Lehmann's bounds on two ¹E′ levels of B₃¹³⁺ (equilateral triangle, R = 1 bohr)

Two electrons move in the continuum around fixed nuclei: B(1), B(2) and B(3) form an equilateral triangle of side R, where R = 1. In atomic units Ĥ = h₁ + h₂ + 1/r₁₂, with h = −∇²/2 − 5/r_B(1) − 5/r_B(2) − 5/r_B(3). Energies omit the nuclear repulsion, 3·25/1 = 75. The point group is D3h, with B(1) at (0.58, 0, 0), B(2) at (−0.29, 0.50, 0) and B(3) at (−0.29, −0.50, 0). In the sector ¹E′ (transforming like x), the levels are E₀ ≤ E₁ ≤ …, with each multiplet counted once. Enclose the lowest few together.

Energy bounds are rounded outwards (lower ones and ρ down, upper ones up), and certified gaps are rounded up. The height above E₀ and its percentage come from the printed bounds.

The states of h below −5.33 are counted by the eigenvalues above 1 of its Birman–Schwinger kernel. Expanding that in 1950 Sturmians, with a bound on the rest, shows that eigenvalue number 29 is at most 0.973, so there are only 28: 6×a₁′ + 6×e′ + 3×a₂″ + 3×e″ + a₂′. Gaussian orbitals |i⟩ approximate those, and 3×a₁′ + a₂′ + 3×e′ + e″ more allow for correlation. Bounds on their residuals prove h ≥ Σ eᵢ|i⟩⟨i| − 5.33(1 − P), where P projects on all 40. These are the main ones used below, with their radius about the centre of charge and their e:

orbital | √⟨r²⟩ | e
1a₁′ | 0.593 | −23.873
1e′ | 0.651 | −21.981
2a₁′ | 0.706 | −12.787
2e′ | 0.86 | −12.046
3a₁′ | 1.1 | −10.624
3e′ | 1.3 | −9.301

Without repulsion a configuration has its bare energy, the sum of its e. A state with an electron outside P is only known to lie above −23.873 − 5.33 = −29.203, a ceiling on every bound from these orbitals. Bazley's projection restores part of the repulsion: by Cauchy–Schwarz, 1/r₁₂ is at least the operator that is (Q r₁₂ Q)⁻¹ on a set Q of configurations and 0 elsewhere, so that replacement lowers every level.

Alone in Q, a configuration is lifted by 1/⟨r₁₂⟩, which is less than its true ⟨1/r₁₂⟩, while the others stay at their bare energies. The lowest few are:

sector | configuration | bare | ⟨r₁₂⟩ | bare + 1/⟨r₁₂⟩ | ⟨1/r₁₂⟩
¹E′ | 1a₁′ 1e′ | −23.873 − 21.981 = −45.854 | 0.6152 | −44.23 | 2.42
¹E′ | (1e′)² | −21.981 − 21.981 = −43.962 | 0.8369 | −42.77 | 1.79
¹E′ | 1a₁′ 2e′ | −23.873 − 12.046 = −35.919 | 0.9485 | −34.86 | 1.41
¹E′ | 1e′ 2a₁′ | −21.981 − 12.787 = −34.768 | 0.8298 | −33.56 | 1.68
¹E′ | 1e′ 2e′ | −21.981 − 12.046 = −34.027 | 0.9923 | −33.02 | 1.34
¹E′ | 1a₁′ 3e′ | −23.873 − 9.301 = −33.174 | 1.301 | −32.41 | 1.02
¹E′ | 1e′ 3a₁′ | −21.981 − 10.624 = −32.605 | 1.202 | −31.77 | 1.07

That projection supplies a ρ ≤ Eₙ. Take the lowest n Ritz functions ψ of K correlated Gaussians, with upper bounds λ and residuals r = (Ĥ − λ)ψ. If their matrix of (Ĥ − x)(Ĥ − ρ) has k negative eigenvalues, then at least k levels lie between x and ρ, so Eₙ₋ₖ > x. That is Lehmann's bound. Even with half its kinetic energy, h is certified to stay above −42. So with T the electrons' kinetic energy and any s > 0, Ĥ + c ≥ (T + s)/2 for c = 84 + s/2. Dividing the product by Ĥ + c gives a weighted bound, in which (ρ + c)μ takes the place of ‖r‖² when x is near λ, for a certified μ ≥ 2⟨r|(T + s)⁻¹|r⟩. For comparison, "one by one" estimates the gap from applying that to single functions from the top down, each taking as its ρ the better of the result for the level above and Bazley's bound on it.

¹E′ has 9·9 (a₁′⊗e′) + 9·10/2 (e′⊗e′) + 9·2 (e′⊗a₂′) + 3·4 (a₂″⊗e″) + 4·5/2 (e″⊗e″) = 166 configurations. With Q made from the lowest orbitals:

orbitals | size of Q | E₀ ≥ | E₁ ≥ | E₂ ≥
3 | 2 | −44.191 | −42.340 | −35.919
5 | 3 | −44.190 | −42.289 | −35.919
8 | 9 | −44.164 | −42.238 | −34.812
13 | 20 | −44.139 | −42.198 | −34.800
19 | 37 | −44.134 | −42.183 | −34.764
28 | 78 | −44.123 | −42.167 | −34.750
33 | 113 | −44.108 | −42.118 | −34.724
40 | 166 | −44.061 | −41.998 | −34.690

Take n = 2, ρ = −34.69, s = 20 and c = 94. In brackets is each Ritz value's gap to its weighted lower bound, with both rounded outwards:

K | λ₀ | λ₁ | seconds
8 | −43.881 (1.488) | −41.546 (2.355) | 0.5
16 | −43.942 (0.393) | −41.715 (0.477) | 1.0
32 | −43.971 (0.063) | −41.743 (0.095) | 2.1
64 | −43.9754 (0.0078) | −41.747 (0.013) | 7.6
128 | −43.97593 (0.00094) | −41.7481 (0.0016) | 28
256 | −43.97598 (0.00012) | −41.74824 (0.00020) | 120

At K = 256, the certified gaps compare with the estimates from the matrix's diagonal alone:

level | ‖r‖²/(ρ − λ) | unweighted gap | μ(ρ + c)/(ρ − λ) | weighted gap | one by one
E₀ | 3.28/9.28598 ≈ 0.35 | 0.36 | 1.68×10⁻⁵·59.31/9.28598 ≈ 0.00011 | 0.00012 | 0.00039
E₁ | 3.89/7.05824 ≈ 0.55 | 0.56 | 2.24×10⁻⁵·59.31/7.05824 ≈ 0.00019 | 0.00020 | 0.00019

level | leading configurations (uncertified) | best enclosure | height above E₀
E₀ | 1a₁′ 1e′ 78%, (1e′)² 21% | [−43.97610, −43.97598] | —
E₁ | (1e′)² 77%, 1a₁′ 1e′ 21% | [−41.74844, −41.74824] | [2.22754, 2.22786] (±0.0072%)